Ground state of 3 logarithmic charges on the interval (−1, 1) beside 3 fixed charges

3 classical unit charges move on the interval (−1, 1), with the pair energy −ln|x − x′|. Each also has the energy U(x) = −2 ln|x + 1| − (3/2) ln|x| − 5 ln|x − 1|, from a charge 2 fixed at −1, a charge 3/2 fixed at 0 and a charge 5 fixed at 1. Find the lowest energy E₀, and how many charges lie on each side of 0.

Bounds, including the cost of any other n, are rounded outwards (lower ones down, upper ones up). Gaps come from the printed bounds.

With the order fixed, and the number n of charges left of 0, every term is convex, so the energy lies above its tangent plane and a stationary point is that sector's minimum. Following Stieltjes, let y = Π(x − x_i). The force on x_i from the other mobile charges is y″/(2y′), and must equal U′ = −2/(x + 1) − (3/2)/x − 5/(x − 1). So (x³ − x)y″ + (17x² + 6x − 3)y′ vanishes at all 3 zeros of y, and is a multiple of y. The leading power fixes the factor as 57x + λ, with λ still free.

Moving 57xy to the left leaves a tridiagonal eigenvalue problem for λ:
1 ↦ −57x
x ↦ −40x² + 6x − 3
x² ↦ −21x³ + 12x² − 8x
x³ ↦ 18x³ − 15x²
The leading minors of λ minus this matrix, by the three-term recursion, are
λ
λ² − 6λ − 171
λ³ − 18λ² − 419λ + 2052
λ⁴ − 36λ³ − 410λ² + 11484λ + 16929

The last has 4 real roots. Each gives a y with a different n, as isolating its zeros in interval arithmetic shows, so every sector is covered. Σx and E use the unrounded zeros.
λ | Σx | zeros | n | E, at least
−18.234 | −1.725 | −0.818, −0.591, −0.316 | 3 | 5.5528
−1.412 | −0.924 | −0.781, −0.498, 0.355 | 2 | 5.357818
17.023 | −0.047 | −0.713, 0.203, 0.463 | 1 | 8.2449
38.623 | 0.982 | 0.128, 0.314, 0.541 | 0 | 14.6025
Each sector attains its E, so 5.357818 ≤ E₀ ≤ 5.357819, with n = 2. Any other n costs at least 0.19 more. For n = 2, y ≈ x³ + 0.9244x² − 0.06505x − 0.1382.

Cluster bounds, for comparison. Averaging over all subsets of m charges, E is 6/(m(m − 1)) times the mean energy of a subset in the weaker field tU, with t = (m − 1)/2. The same equation gives a subset's minimum. The last column is the gap per pair, relative to the unit coupling.
m | t | best positions | minimum | factor | lower bound | gap
2 | 1/2 | −0.787, −0.361 | 1.56954 | 3 | 4.708 | 22%